A one-dimensional complex A₂BC with contact forces

The real line holds two bosons A of mass 1 and charge −1, one particle B of mass 1 and charge 1 and one particle C of mass 9 and charge 4. H = Σpᵢ²/2mᵢ + Σgᵢⱼδ(xᵢ − xⱼ) over six pairs (ħ = 1), with the charges' products g(AA) = 1, g(AB) = −1, g(AC) = −4 and g(BC) = 4. Is A₂BC stable, and where is the bottom E of its spectrum?

Decimal bounds are rounded outwards (lower ones down, upper ones up). Percentages come from the printed bounds.

A pair of reduced mass μ has the cusp exp(−κ|x|), with κ = −μg: κ(AA) = −1 × 1/2 = −1/2, κ(AB) = 1 × 1/2 = 1/2, κ(AC) = 4 × 9/10 = 18/5 and κ(BC) = −4 × 9/10 = −18/5. So AB is bound at −½ × 1/2 × 1 = −1/4 and AC is bound at −½ × 18/5 × 4 = −36/5.

Hall–Post: the internal kinetic energy is the sum of the pairs' relative ones with weights (mᵢ + mⱼ)/12, and each weight divides that pair's energy. Dropping the AA and BC repulsion leaves E ≥ −2 × (1/4)/(1/6) − 2 × (36/5)/(5/6) = −507/25 = −20.2800.

Barta: E is at least the least Hψ/ψ of any positive ψ. The product ψ of the six cusps cancels every δ, and decays in each gap at the rate a = Σκ of the pairs spanning it. With vᵢ = −∂ᵢ ln ψ/mᵢ, the six orderings up to reflection have
ordering | a | v | Hψ/ψ = −Σ½mv²
AABC | 18/5, 41/5, 18/5 | −18/5, −23/5, 23/5, 2/5 | −162/25 − 529/50 − 529/50 − 18/25 = −709/25
AACB | 18/5, 41/5, −13/5 | −18/5, −23/5, 6/5, −13/5 | −162/25 − 529/50 − 162/25 − 169/50 = −673/25
ABAC | 18/5, 0, 18/5 | −18/5, 18/5, −18/5, 2/5 | −162/25 − 162/25 − 162/25 − 18/25 = −504/25
ABCA | 18/5, 0, 18/5 | −18/5, 18/5, −2/5, 18/5 | −162/25 − 162/25 − 18/25 − 162/25 = −504/25
ACAB | 18/5, 0, −13/5 | −18/5, 2/5, 13/5, −13/5 | −162/25 − 18/25 − 169/50 − 169/50 = −349/25
BAAC | −13/5, 0, 18/5 | 13/5, −13/5, −18/5, 2/5 | −169/50 − 169/50 − 162/25 − 18/25 = −349/25
The least value, in AABC, proves E ≥ −709/25 = −28.3600. The rate between B and A₂C is −13/5, so ψ is not normalizable and is no trial state.

The v need not be a gradient. Squaring ∂ᵢ + mᵢvᵢ proves E ≥ −max Σ½mv² whenever the separation speeds of two neighbours, before and after their exchange, add up to at least −2g: −2 for AA, 2 for AB, 8 for AC and −8 for BC. The optimum rounds to this, with v reversed and negated in mirror images.
ordering | v | Σ½mv²
AABC | −1.56, −2.56, 4.11, 0 | 12.93965
AACB | −2.72, −3.72, 0.72, 0 | 12.9512
ABAC | −2.92, 1.08, −3.59, 0.6 | 12.91045
ABCA | −2.53, 2.53, −0.38, 3.43 | 12.93315
ACAB | −3.64, −0.04, 3.52, 0.46 | 12.933
BAAC | −0.63, −2.63, −3.63, 0.77 | 12.9134
In ACAB, for instance, AC has 3.6 + 4.4 = 8 with CAAB, CA has 3.56 + 4.44 = 8 with AACB and AB has −3.06 + 5.06 = 2 with ACBA. Hence E ≥ −12.9512.

For an upper bound, let the rate in a gap depend freely on the two groups that it separates: a = 3.3 for A–ABC, 0.01 for B–A₂C, 6.9 for C–A₂B, 7 for A₂–BC and 3.3 for AB–AC.
ordering | probability | v | Σ½mv² | contacts Σga
AABC | 0.0003 | −3.3, −3.7, 0.1, 23/30 | 14.94 | 3.3 − 7 + 27.6 = 23.9
AACB | 0.2412 | −3.3, −3.7, 233/300, 0.01 | 15.00 | 3.3 − 28 + 0.04 = −24.66
ABAC | 0.0007 | −3.3, 0, −3.6, 23/30 | 14.57 | −3.3 − 3.3 − 27.6 = −34.2
ABCA | 0.0016 | −3.3, 0, 0, 3.3 | 10.89 | −3.3 + 13.2 − 13.2 = −3.3
ACAB | 0.5115 | −3.3, 0, 3.29, 0.01 | 10.86 | −13.2 − 13.2 − 0.01 = −26.41
BAAC | 0.2447 | −0.01, −3.29, −3.6, 23/30 | 14.54 | −0.01 + 3.3 − 27.6 = −24.31
The unrounded entries give E ≤ −12.6647, and sums of 3, 8 and 24 such functions, with identical particles told apart and then symmetrized, give −12.6861, −12.7225 and −12.7301 (1.4 s).

Against E ≤ −12.7301, relative gaps are 59% for Hall–Post, 123% for Barta and 1.6% for the unrounded v, whose bound is −12.9325 (20 ms). Dropping the AA repulsion lowers that to −14.518. Dropping the BC repulsion lowers that to −14.093.

The same bound on the fragments gives thresholds of at least −12.8197 for B + A₂C, −149/20 for AB + AC, at least −7.2117 for A + ABC, at least −0.4445 for C + A₂B and 0 for A₂ + BC. The upper bound is not below the value for B + A₂C, so stability is left open.